Local energies for atoms coupled to cavities on a graph of five sites and seven bonds

The bonds ⟨ij⟩ are 1–2, 1–3, 1–4, 2–5, 3–4, 3–5, 4–5. N bosonic excitations hop by −Σ t(bᵢ†bⱼ + bⱼ†bᵢ). On site 2 a two-level atom holds at most one, at energy δ, and elsewhere a cavity holds any number, at energy 0. Enclose the lowest eigenvalue E₀ for
  N = 3; t = 1; δ = −6

Bounds are rounded outwards (lower ones down, upper ones up). Percentages come from the rounded numbers as printed.

Use the symmetric wavefunction ψ of the N positions, labelled by the sites' occupations. A hop from a site with n bosons then carries a factor n. No off-diagonal element is positive, so by Perron–Frobenius some ground state is nonnegative and has every symmetry. Up to the site permutations (1 5) and (3 4), the amplitudes (with their weights) are ψ₁ on 30000 (2), ψ₂ on 21000 (6), ψ₃ on 20100 (12), ψ₄ on 20001 (6), ψ₅ on 11100 (24), ψ₆ on 11001 (6), ψ₇ on 10200 (12), ψ₈ on 10110 (12), ψ₉ on 10101 (12), ψ₁₀ on 01200 (6), ψ₁₁ on 01110 (6), ψ₁₂ on 00300 (2), ψ₁₃ on 00210 (6). The weight w counts the configurations that share an amplitude, times N!/Π nᵢ!. H is symmetric for the squared norm Σ wψ², and ⟨H⟩ = Σ wψ(Hψ)/Σ wψ². On the amplitudes, H acts as
  (Hψ)₁ = −3ψ₂ − 6ψ₃
  (Hψ)₂ = −ψ₁ − 6ψ₂ − ψ₄ − 4ψ₅
  (Hψ)₃ = −ψ₁ − ψ₃ − ψ₄ − 2ψ₅ − 2ψ₇ − 2ψ₈
  (Hψ)₄ = −ψ₂ − 2ψ₃ − 2ψ₆ − 4ψ₉
  (Hψ)₅ = −ψ₂ − ψ₃ − 7ψ₅ − ψ₆ − ψ₉ − ψ₁₀ − ψ₁₁
  (Hψ)₆ = −2ψ₄ − 4ψ₅ − 6ψ₆
  (Hψ)₇ = −2ψ₃ − 2ψ₈ − 2ψ₉ − ψ₁₀ − ψ₁₂ − ψ₁₃
  (Hψ)₈ = −2ψ₃ − 2ψ₇ − 2ψ₉ − ψ₁₁ − 2ψ₁₃
  (Hψ)₉ = −2ψ₄ − 2ψ₅ − 2ψ₇ − 2ψ₈ − ψ₉
  (Hψ)₁₀ = −4ψ₅ − 2ψ₇ − 6ψ₁₀ − 2ψ₁₁
  (Hψ)₁₁ = −4ψ₅ − 2ψ₈ − 2ψ₁₀ − 6ψ₁₁
  (Hψ)₁₂ = −6ψ₇ − 3ψ₁₃
  (Hψ)₁₃ = −2ψ₇ − 4ψ₈ − ψ₁₂ − 2ψ₁₃
The row sums are −9, −12, −9, −9, −13, −12, −9, −9, −9, −14, −14, −9, −9, so E₀ ≥ −14 (Gershgorin).

For any positive ψ, the lowest level is a weighted average of the entry-by-entry ratios Hψ/ψ, as the overlap of ψ with that nonnegative ground state shows. So the least ratio is a lower bound (Barta), while ⟨H⟩ is an upper bound. ψ = (2, 4, 2, 2, 5, 4, 2, 2, 2, 6, 6, 2, 2) gives Hψ = (−24, −48, −24, −24, −59, −48, −22, −22, −24, −72, −72, −18, −18), with ratios −12, −12, −12, −12, −11.8, −12, −11, −11, −12, −12, −12, −9, −9. The least gives E₀ ≥ −12, and ⟨H⟩ = (−96 − 1152 − 576 − 288 − 7080 − 1152 − 528 − 528 − 576 − 2592 − 2592 − 72 − 216)/(8 + 96 + 48 + 24 + 600 + 96 + 48 + 48 + 48 + 216 + 216 + 8 + 24) = −2181/185 ≤ −11.7891.

ψ = (29, 59, 27, 29, 71, 59, 23, 23, 27, 86, 86, 16, 16) gives Hψ = (−339, −696, −319, −339, −841, −696, −272, −272, −319, −1018, −1018, −186, −186), with ratios of about −11.69, −11.80, −11.81, −11.69, −11.85, −11.80, −11.83, −11.83, −11.81, −11.84, −11.84, −11.625, −11.625. The least gives E₀ ≥ −841/71 ≥ −11.8451, and ⟨H⟩ = (−19662 − 246384 − 103356 − 58986 − 1433064 − 246384 − 75072 − 75072 − 103356 − 525288 − 525288 − 5952 − 17856)/(1682 + 20886 + 8748 + 5046 + 120984 + 20886 + 6348 + 6348 + 8748 + 44376 + 44376 + 512 + 1536) ≤ −11.8278.

Hence −11.8451 ≤ E₀ ≤ −11.8278, a gap of 0.30% of the trial energy's depth below the best unsymmetrized configuration (at −6). Numerically (uncertified) E₀ ≈ −11.8281, so the lower bound has 98% of the slack.